Raising a lower bound with batches of operators: the out-of-plane π electrons of the molecule C=C=C1N=N1 with its C2–C3 bond stretched to 2.30 Å

The molecule C₃H₂N₂ (SMILES C=C=C1N=N1, with its heavy atoms numbered from the left), with its C2–C3 bond stretched from 1.27 to 2.30 Å. Bond lengths in Å: C3–N4, C3–N5 1.42; N4–N5 1.23. We keep 4 electrons in 4 atom-centred combinations of RHF/6-31G orbitals, and freeze the other 30. They are 1 = p(C2), 2 = p(C3), 3 = p(N4), 4 = p(N5).

Let a_p and b_p remove an up and a down electron from orbital p, and E_pq = a_p†a_q + b_p†b_q. Then H = Σ h_pq E_pq + ½ Σ (pq|rs) (E_pq E_rs − δ_qr E_ps) is defined by these rounded integrals, with h_pq = h_qp and (pq|rs) = (qp|rs) = (rs|pq). Any others are set to zero. That can drop small repulsion integrals, apart from their mean field, which we add to h. With that and the rounding, this H is only a model of the active space. Energies are in millihartree.
h11 = −1093, h22 = −1187, h33 = −1283, h44 = −1283, h12 = −28, h13 = 4, h14 = 4, h23 = −104, h24 = −104, h34 = −154
(11|11) = 555, (11|22) = 223, (11|33) = 143, (11|44) = 143, (22|22) = 613, (22|33) = 318, (22|44) = 318, (33|33) = 752, (33|44) = 366, (44|44) = 752
(12|12) = 2, (23|23) = 2, (24|24) = 2, (34|34) = 4
(11|12) = −6, (11|13) = 3, (11|14) = 3, (11|23) = −2, (11|24) = −2, (22|12) = −15, (22|23) = −2, (22|24) = −2, (33|12) = −6, (33|13) = 5, (33|23) = −6, (33|24) = 3, (33|34) = −11, (44|12) = −6, (44|14) = 5, (44|23) = 3, (44|24) = −6, (44|34) = −11

E₀ is the lowest energy of this finite-basis H for N↑ = 2 up and N↓ = 2 down electrons. Write u_p = a_p†a_p and d_p = b_p†b_p for the occupations. ⟨H⟩ is linear in the moments, the expectation values of normal-ordered products, which make up the reduced density matrices (RDMs). As H is real, we can take the state to be real, so that a product and its adjoint have the same moment. We also average every state over exchanging up and down, so that ⟨d1⟩ = ⟨u1⟩ and so on. Minimizing ⟨H⟩ over all values of the moments that meet a chosen set of necessary conditions is a semidefinite program, and gives a lower bound (the variational 2-RDM method, or bootstrap).

The N-representability conditions that we impose are:
- Sum rules: ⟨(N↑ − 2)X⟩ = ⟨(N↓ − 2)X⟩ = 0, where X is 1, a_p†a_q or b_p†b_q.
- Box bounds: a product of occupations has a moment between 0 and 1, and any other moment is within ±0.5.
- ⟨A†A⟩ ≥ 0 for each single operator A that is a product of one or two creators or annihilators.
- The square O†O has ⟨O†O⟩ ≥ 0 for every real combination O of the operators in a chosen basis, so that their moment matrix ⟨A†B⟩ is positive semidefinite. It has a block for each way of changing N↑ and N↓, up to exchanging them: a†a (with b†b and 1), a†b, aa, ba, a†a†, a†b†, a and a†. Complete blocks give the P (pair), Q (hole pair) and G (particle–hole) conditions.

This H is small enough to diagonalize, so we do that first. To make a trial state, we take the main kets of the exact lowest state, and optimize and round their amplitudes. This trial state, which we don't normalize, gives an upper bound. In its kets, pq creates the singlet pair a_p†b_q† + a_q†b_p†, and pp creates a_p†b_p†.
ψ = 50|11 34⟩ + 38|12 34⟩ + 32|11 33⟩ + 32|11 44⟩ + 26|11 23⟩ + 26|11 24⟩ + 23|12 33⟩ + 23|12 44⟩ − 14|13 22⟩ − 14|14 22⟩ + 10|11 22⟩ + 6|22 34⟩ + 3|22 33⟩ + 3|22 44⟩
Its energy is U ≈ −3643.009. The orbitals hold 1.52, 0.67, 0.90 and 0.90 electrons, each rounded separately. By the gap we mean U minus the lower bound, and by a gain or loss a rise or fall of the lower bound. We also solve with complete blocks beforehand, and use that bound and E₀ to judge our progress and decide when to stop.

We start with these operators in the basis:
Complete blocks: aa, ba
The bound is then −3906.6.

For a large molecule, one solve for each operator is too slow, so here we add batches of up to 6. A candidate is an operator or small group that would give its block a negative eigenvalue at the minimizer, and its square is that of the lowest eigenvector. In each round we shortlist up to 80 candidates, by cheap estimates that use ψ. Choices are made before rounding, and ties or very near ties are broken arbitrarily. Gains, losses and computed bounds follow from the rounded gaps, so a very small gain or loss shows as zero. Moments, matrix entries, weights and other diagnostics are each rounded from unrounded values, so they can disagree in the last digits, or show as zero when small. Numbers are computed in floating point unless they are called proved. Proved bounds are rounded outwards, and the windows between them come from the printed numbers. By the minimizer we mean the optimal moments, taken near their analytic centre if they aren't unique.

If a square averages to −v at the minimizer, forcing it up to zero should raise the bound by about kv²/2, where k is its stiffness. A new operator often gains more than that, since it allows other squares too. One extra solve gives the stiffness of every square: 1/k = gᵀ(∇²Φ)⁻¹g, where g is the gradient of that average with respect to the independent moments, and Φ = −μ Σ log det is the interior-point solver's barrier, summed over the blocks and scalar inequalities, at the central path's point with μ = gap/200.

Candidates can overlap, if they push the minimizer the same way. With C_ij = g_iᵀ(∇²Φ)⁻¹g_j, the overlap of two is C_ij/√(C_ii C_jj), and a batch's joint estimate is the maximum of w·v − wᵀCw/2 over weights w ≥ 0. We fill batches in several ways: by violation per operator, by estimate per operator, by whatever adds most to the joint estimate per operator, and by estimate within each of the two most promising blocks, if that gives a full batch that is new. We then solve again for each batch and keep the best. The gains of single candidates and pairs are shown only for comparison, and the pairs are mostly those with the lowest and highest overlaps.

The dual solution is a certificate: it writes ⟨H⟩ as the bound plus nonnegative terms, such as weighted squares. A term's slack is its value in ψ, so the slacks add up to the gap and show where the bound, or ψ, falls short. In a tight certificate, an operator's square can therefore have a large weight only if the operator nearly annihilates ψ. A certificate's split into squares isn't unique, so squares that we quote in different places can come from different splits.

Round 1. The gap is 263.6.
Terms with most slack, taking at most one from each block: the square of b2a1 + b1a2 + 0.69 b1a1 − 0.09 b3a3 + … with weight 54 has 121; the square of a2†b2† with weight 125 has 47.
The off-diagonal moments that lower the minimizer's energy most, relative to ψ, are ⟨a3†a4⟩ = 0.48 (0.41 in ψ; coefficient −616 in ⟨H⟩, counting every term with this moment) and ⟨a1†a2⟩ = 0.48 (0.35 in ψ; coefficient −112 in ⟨H⟩).
The candidates in any of the batches:
add | lowest eigenvector of the enlarged matrix | eigenvalue −v | eigenvector's square in ψ | k | kv²/2 | gain
a1†b3, a2†b3 | 0.7 a1†b3 + 0.7 a2†b3 | −0.48 | 0.044 | 940 | 108 | 46.6
a3†b1, a4†b1 | 0.7 a3†b1 + 0.7 a4†b1 | −0.44 | 0.11 | 1700 | 165 | 96.4
a3†b2, a4†b2 | 0.7 a3†b2 + 0.7 a4†b2 | −0.46 | 0.039 | 1600 | 169 | 89.1
a1†b1†, a1†b2†, a2†b1† | 0.7 a1†b1† + 0.5 a1†b2† + 0.5 a2†b1† | −0.70 | 0.17 | 720 | 176 | 84.9
a1†b1†, a1†b2†, a2†b1†, a2†b2† | 0.5 a1†b1† + 0.5 a1†b2† + 0.5 a2†b1† + 0.5 a2†b2† | −1.0 | 0.01 | 400 | 200 | 85.8
a3†b3†, a3†b4†, a4†b4† | 0.7 a3†b4† + 0.5 a3†b3† + 0.5 a4†b4† | −0.65 | 0.035 | 1700 | 359 | 169.2
Some pairs of them:
one | other | overlap | gain from both
a1†b3, a2†b3 | a1†b1†, a1†b2†, a2†b1†, a2†b2† | 0.68 | 85.8
a3†b1, a4†b1 | a3†b2, a4†b2 | 0.08 | 152.4
a3†b1, a4†b1 | a3†b3†, a3†b4†, a4†b4† | 0.70 | 169.2
a3†b2, a4†b2 | a3†b3†, a3†b4†, a4†b4† | 0.74 | 169.2
The batches:
filled by | candidates | sum of estimates | joint estimate | gain
most violated | a1†b1†, a1†b2†, a2†b1†, a2†b2†; a1†b3, a2†b3 | 308 | 198 | 85.8
highest estimates | a3†b3†, a3†b4†, a4†b4†; a3†b2, a4†b2 | 528 | 370 | 169.2
best joint estimate | a3†b3†, a3†b4†, a4†b4†; a1†b1†, a1†b2†, a2†b1† | 535 | 433 | 196.7
block a†b only | a3†b2, a4†b2; a3†b1, a4†b1; a1†b3, a2†b3 | 442 | 332 | 156.5
We keep a1†b1†, a1†b2†, a2†b1†, a3†b3†, a3†b4† and a4†b4†. To see why a4†b4† and a3†b4† go together, note that a4†b4†|12 33⟩ = −a3†b4†|12 34⟩. These kets have amplitudes 23 and 38 in ψ, so they cancel in a4†b4† + 0.61 a3†b4†. Its square averages to 0.079 in ψ, against 0.21 for a4†b4† alone. The new certificate has a3†b4† in the square of a3†b3† + a4†b4† + 0.92 a3†b4† + 0.06 a1†b2† + …, with weight 99, and its cross terms with a3†b4† supply −365 of the coefficient −616 of ⟨a3†a4⟩ in ⟨H⟩.

Round 2. The gap is 66.9.
The candidates in any of the batches:
add | eigenvector | −v | in ψ | k | kv²/2 | gain
a1†b3† | 0.7 a1†b1† − 0.5 a1†b3† − 0.4 a4†b4† − 0.3 a3†b4† + … | −0.11 | 0.010 | 340 | 2.1 | 3.6
a1†b3†, a3†b1† | 0.7 a1†b1† − 0.5 a1†b3† − 0.4 a3†b1† − 0.3 a4†b4† + … | −0.22 | 0.033 | 80 | 1.9 | 4.0
a1†b4†, a4†b1† | 0.7 a1†b1† − 0.5 a4†b1† − 0.4 a1†b4† − 0.3 a3†b3† + … | −0.22 | 0.033 | 80 | 1.9 | 4.0
a2†b2† | 0.6 a2†b2† − 0.4 a3†b3† − 0.4 a4†b4† − 0.4 a3†b4† + … | −0.018 | 0.028 | 620 | 0.1 | 0.2
a2†b3† | 0.7 a4†b4† − 0.5 a3†b3† − 0.4 a2†b3† + 0.3 a3†b4† + … | −0.10 | 0.035 | 1400 | 7.0 | 6.3
a2†b4† | 0.8 a4†b4† − 0.4 a3†b3† + 0.4 a2†b4† + 0.2 a3†b4† + … | −0.083 | 0.031 | 880 | 3.0 | 3.4
a3†b1†, a4†b1† | 0.7 a1†b1† − 0.5 a4†b1† − 0.4 a3†b1† − 0.2 a3†b4† + … | −0.19 | 0.011 | 270 | 4.9 | 6.2
a3†b2† | 0.8 a3†b3† − 0.4 a4†b4† + 0.4 a3†b2† + 0.2 a3†b4† + … | −0.083 | 0.031 | 880 | 3.0 | 3.4
a4†b1† | 0.7 a1†b1† − 0.5 a4†b1† − 0.4 a3†b3† − 0.3 a3†b4† + … | −0.11 | 0.010 | 340 | 2.1 | 3.6
a4†b2† | 0.7 a3†b3† − 0.5 a4†b4† − 0.4 a4†b2† + 0.3 a3†b4† + … | −0.10 | 0.035 | 1400 | 7.0 | 6.3
a4†b3† | 0.6 a3†b3† + 0.6 a4†b4† + 0.3 a3†b4† + 0.3 a4†b3† + … | −0.000069 | 0.037 | 64000 | <0.1 | 0.0
Some pairs of them:
one | other | overlap | gain from both
a1†b3† | a3†b1†, a4†b1† | 0.54 | 7.5
a1†b3†, a3†b1† | a2†b4† | 0.17 | 9.8
a1†b4†, a4†b1† | a4†b2† | −0.32 | 13.5
a2†b4† | a3†b2† | −0.74 | 21.3
The batches:
filled by | candidates | sum of estimates | joint estimate | gain
most violated | a1†b3†, a3†b1†; a1†b4†, a4†b1†; a2†b3†; a4†b2† | 17.8 | 30 | 26.4
highest estimates | a2†b3†; a4†b2†; a2†b4†; a3†b2†; a3†b1†, a4†b1† | 24.9 | 33 | 37.0
best joint estimate | a2†b3†; a4†b2†; a1†b3†; a4†b1†; a2†b2†; a4†b3† | 18.3 | 44 | 49.5
We keep a1†b3†, a2†b2†, a2†b3†, a4†b1†, a4†b2† and a4†b3†. Note that a4†b4†|12 33⟩ = −a4†b3†|12 34⟩. These kets have amplitudes 23 and 38 in ψ, so they cancel in a4†b4† + 0.61 a4†b3†. Its square averages to 0.079 in ψ, against 0.21 for a4†b4† alone. The new certificate has a4†b3† in the square of a4†b3† + 0.71 a3†b3† + 0.71 a4†b4† + 0.5 a2†b2† + …, with weight 130, and its cross terms with a4†b3† supply −368 of the coefficient −616 of ⟨a3†a4⟩ in ⟨H⟩.

Round 3. The gap is 17.42.
The candidates in any of the batches:
add | eigenvector | −v | in ψ | k | kv²/2 | gain
a1†b2, a1†b3 | 0.9 a1†b2 − 0.4 a1†b3 | −0.021 | 0.0059 | 6100 | 1.3 | 1.28
a1†b2, a1†b4 | 0.9 a1†b2 − 0.4 a1†b4 | −0.021 | 0.0059 | 6100 | 1.3 | 1.28
a2†b4, a3†b4, a4†b4 | 0.8 a3†b4 + 0.4 a4†b4 + 0.4 a2†b4 | −0.029 | 0.0024 | 9700 | 4.1 | 3.41
a3†b3, a3†b4 | 0.8 a3†b4 − 0.5 a3†b3 | −0.014 | 0.0050 | 3200 | 0.31 | 0.34
a1†b4† | 0.5 a1†b4† − 0.5 a4†b1† − 0.4 a2†b1† − 0.3 a2†b2† + … | −0.0057 | 0.016 | 860 | 0.01 | 0.12
a2†b4† | 0.6 a2†b4† + 0.6 a2†b3† + 0.5 a2†b2† + 0.1 a4†b4† + … | −0.026 | 0.028 | 2100 | 0.71 | 1.15
a3†b2† | 0.6 a3†b2† + 0.6 a4†b2† + 0.5 a2†b2† + 0.1 a3†b3† + … | −0.026 | 0.028 | 2100 | 0.71 | 1.15
Some pairs of them:
one | other | overlap | gain from both
a1†b2, a1†b3 | a2†b4, a3†b4, a4†b4 | 0.84 | 3.65
a3†b3, a3†b4 | a3†b2† | −0.51 | 1.55
a2†b4† | a3†b2† | 0.93 | 1.16
The batches:
filled by | candidates | sum of estimates | joint estimate | gain
most violated | a2†b4†; a3†b2†; a1†b2, a1†b3; a3†b3, a3†b4 | 3.03 | 2.7 | 2.37
highest estimates | a2†b4, a3†b4, a4†b4; a2†b4†; a3†b2†; a1†b4† | 5.53 | 4.3 | 3.59
best joint estimate | a2†b4, a3†b4, a4†b4; a2†b4†; a1†b2, a1†b4 | 6.11 | 4.3 | 3.93
We keep a1†b2, a1†b4, a2†b4, a3†b4, a4†b4 and a2†b4†. Note that a3†b4|12 44⟩ = −a4†b4|12 34⟩. These kets have amplitudes 23 and 38 in ψ, so they cancel in a3†b4 + 0.61 a4†b4. Its square averages to 0.064 in ψ, against 0.16 for a3†b4 alone. The new certificate has a4†b4 in the square of a3†b4 + 0.57 a4†b4 + 0.5 a2†b4 − 0.14 a1†b4 + …, with weight 99, and its cross terms with a4†b4 supply 16 of the coefficient 20 of ⟨d4a1†a4⟩ in ⟨H⟩.

Round 4. The gap is 13.49.
Slack in each block or other part of the certificate, leaving out any that rounds to zero: a†b 0.6, aa 1.3, ba 4.6, a†b† 7.0.
Terms with most slack: the square of a4†b4† + 0.84 a3†b3† + 0.75 a4†b3† − 0.57 a2†b2† + … with weight 93 has 3.4; the square of b2a2 + 0.44 b1a1 − 0.38 b2a1 − 0.38 b1a2 + … with weight 109 has 2.0.
The candidates in any of the batches:
add | eigenvector | −v | in ψ | k | kv²/2 | gain
a1†b3 | 0.5 a1†b2 − 0.5 a2†b4 − 0.5 a1†b3 − 0.4 a3†b4 + … | −0.013 | 0.011 | 3400 | 0.29 | 0.52
a2†b1, a2†b2, a3†b3 | 0.6 a2†b2 − 0.5 a2†b1 + 0.4 a3†b3 − 0.3 a2†b4 + … | −0.022 | 0.0027 | 1800 | 0.44 | 1.03
a2†b3 | 0.6 a1†b4 − 0.5 a3†b4 − 0.4 a1†b2 + 0.3 a2†b3 + … | −0.0075 | 0.0093 | 9600 | 0.27 | 0.60
a3†b1 | 0.8 a3†b4 + 0.4 a4†b4 + 0.3 a2†b4 − 0.07 a3†b1 + … | −0.0020 | 0.0048 | 71000 | 0.14 | 0.23
a3†b1† | 0.5 a3†b3† + 0.4 a3†b1† + 0.3 a1†b3† − 0.3 a4†b2† + … | −0.0038 | 0.023 | 370 | <0.01 | 0.06
Some pairs of them:
one | other | overlap | gain from both
a1†b3 | a3†b1 | −0.20 | 0.77
a2†b1, a2†b2, a3†b3 | a3†b1† | 0.58 | 1.20
a2†b3 | a3†b1† | 0.45 | 0.70
a3†b1 | a3†b1† | −0.02 | 0.30
The batches:
filled by | candidates | sum of estimates | joint estimate | gain
most violated | a1†b3; a2†b3; a2†b1, a2†b2, a3†b3; a3†b1† | 1.00 | 1.0 | 2.33
highest estimates | a2†b3; a1†b3; a2†b1, a2†b2, a3†b3; a3†b1 | 1.14 | 1.2 | 2.39
best joint estimate | a2†b3; a1†b3; a3†b1; a2†b1, a2†b2, a3†b3 | 1.14 | 1.2 | 2.39
We keep a1†b3, a2†b1, a2†b2, a2†b3, a3†b1 and a3†b3. Note that a2†b2|12 34⟩ = a2†b1|11 34⟩. These kets have amplitudes 38 and 50 in ψ, so they cancel in a2†b2 − 0.76 a2†b1. Its square averages to 0.11 in ψ, against 0.28 for a2†b2 alone. The new certificate has a2†b1 in the square of a2†b2 − 0.79 a2†b1 − 0.77 a2†b4 + 0.66 a1†b2 + …, with weight 29, and its cross terms with a2†b1 supply −46 of the coefficient −112 of ⟨a1†a2⟩ in ⟨H⟩.

Round 5. The gap is 11.10.
Off the diagonal, the energy is lowered most by ⟨a2†a4⟩ = 0.188 (0.174 in ψ; coefficient −416 in ⟨H⟩), ⟨a2†a3⟩ = 0.187 (0.174 in ψ; coefficient −416 in ⟨H⟩) and ⟨d3a2†a3⟩ = 0.076 (0.062 in ψ; coefficient −24 in ⟨H⟩).
The candidates in any of the batches:
add | eigenvector | −v | in ψ | k | kv²/2 | gain
a1†b1 | 0.6 a2†b2 + 0.4 a1†b1 + 0.4 a3†b3 + 0.4 a4†b4 + … | −0.010 | 0.0013 | 280 | 0.01 | 0.06
a3†b2 | 0.5 a1†b2 + 0.4 a3†b4 + 0.4 a4†b4 + 0.4 a3†b2 + … | −0.0065 | 0.0068 | 18000 | 0.38 | 0.62
a4†b1 | 0.5 a1†b2 − 0.5 a1†b4 − 0.4 a2†b2 − 0.3 a4†b1 + … | −0.0042 | 0.011 | 12000 | 0.11 | 0.20
a4†b2 | 0.6 a1†b2 + 0.4 a2†b1 − 0.4 a1†b4 + 0.2 a4†b2 + … | −0.0024 | 0.0070 | 16000 | 0.05 | 0.09
a4†b3 | 0.6 a4†b3 + 0.5 a2†b3 − 0.4 a2†b2 + 0.4 a2†b1 + … | −0.014 | 0.0071 | 3500 | 0.34 | 0.53
a1†b4† | 0.5 a4†b3† + 0.4 a2†b2† − 0.4 a3†b4† + 0.2 a1†b4† + … | −0.0019 | 0.0045 | 36000 | 0.06 | 0.13
a3†b1† | 0.6 a2†b1† − 0.5 a1†b2† + 0.3 a3†b1† + 0.3 a3†b4† + … | −0.0029 | 0.0089 | 860 | <0.01 | 0.04
a3†b2† | 0.6 a2†b2† + 0.5 a3†b3† + 0.3 a3†b2† + 0.3 a2†b3† + … | −0.0068 | 0.011 | 7200 | 0.17 | 0.40
Some pairs of them:
one | other | overlap | gain from both
a1†b1 | a3†b1† | 0.50 | 0.12
a3†b2 | a3†b1† | 0.21 | 0.66
a4†b1 | a3†b2† | −0.51 | 0.82
a4†b3 | a3†b2† | 0.41 | 0.88
The batches:
filled by | candidates | sum of estimates | joint estimate | gain
most violated | a4†b3; a1†b1; a3†b2†; a3†b2; a4†b1; a3†b1† | 1.01 | 0.91 | 1.93
highest estimates | a3†b2; a4†b3; a3†b2†; a4†b1; a1†b4†; a4†b2 | 1.11 | 0.87 | 2.39
best joint estimate | a3†b2; a4†b3; a3†b2†; a4†b1; a1†b1; a1†b4† | 1.07 | 0.92 | 1.93
We keep a3†b2, a4†b1, a4†b2, a4†b3, a1†b4† and a3†b2†. Note that a4†b1|11 33⟩ = −a3†b1|11 34⟩. These kets have amplitudes 32 and 50 in ψ, so they cancel in a4†b1 + 0.64 a3†b1. Its square averages to 0.19 in ψ, against 0.42 for a4†b1 alone. The new certificate has a4†b1 in the square of a1†b2 + 0.96 a4†b2 + 0.94 a3†b2 − 0.73 a4†b1 − 0.73 a3†b1 + …, with weight 18, and its cross terms with a4†b1 supply −25 of the coefficient −112 of ⟨a1†a2⟩ in ⟨H⟩.

With 30 operators added, the bound is −3651.72 and the gap is 8.71. We stop here, because we find too few candidates to choose between batches.

To judge what completing one block would gain, we can add up kv²/2 over the negative eigenvectors that it would have at the last minimizer:
block | lowest eigenvalue | Σ kv²/2 | gain
a†a | −0.045 | 3.2 | 3.45
a†b | −0.030 | 0.06 | 0.25
a†a† | 0 | 0 | 0.00
a†b† | −0.010 | 0.01 | 0.02
Completing every block, which gives all of P, Q and G, would leave a gap of 4.89. Adding the T1 and T2 conditions as well, ⟨O†O + OO†⟩ ≥ 0 for every cubic O, would leave 0.680.

The sum-of-squares certificate for the conditions that we chose, rounded to rational numbers and verified in exact arithmetic, proves E₀ ≥ −3651.73. These are some of its main squares:
weight | operator | slack
266 | b4a4 − 0.26 b4a3 − 0.26 b3a4 − 0.13 b4a2 + … | 0.4
264 | b3a3 − 0.25 b4a3 − 0.25 b3a4 − 0.14 b3a2 + … | 0.4
247 | a3†b3† + 0.37 a4†b3† + 0.31 a2†b3† + 0.21 a3†b4† + … | 1.1
244 | a4†b4† + 0.33 a3†b4† + 0.3 a4†b3† + 0.24 a4†b2† + … | 1.0
81 | a2†b2† + 0.5 a1†b2† + 0.33 a3†b2† + 0.27 a4†b2† + … | 1.1
53 | a3†b4† − a4†b3† + 0.32 a2†b4† − 0.32 a4†b2† + … | 0.3
The operator a2†b2† + 1.8 a1†b2† puts an electron into the combination of orbitals φ2 + 1.8φ1 (where φ_p is orbital p), which already holds 0.96 up electrons. So its square averages to only 0.046 in ψ, against 0.38 for a2†b2† alone.

With the trial state, we have proved −3651.73 ≤ E₀ ≤ −3643.00, a window of 8.73. Our earlier diagonalization gave E₀ ≈ −3643.69, so the lower bound is off by 8.04 and the upper by 0.69.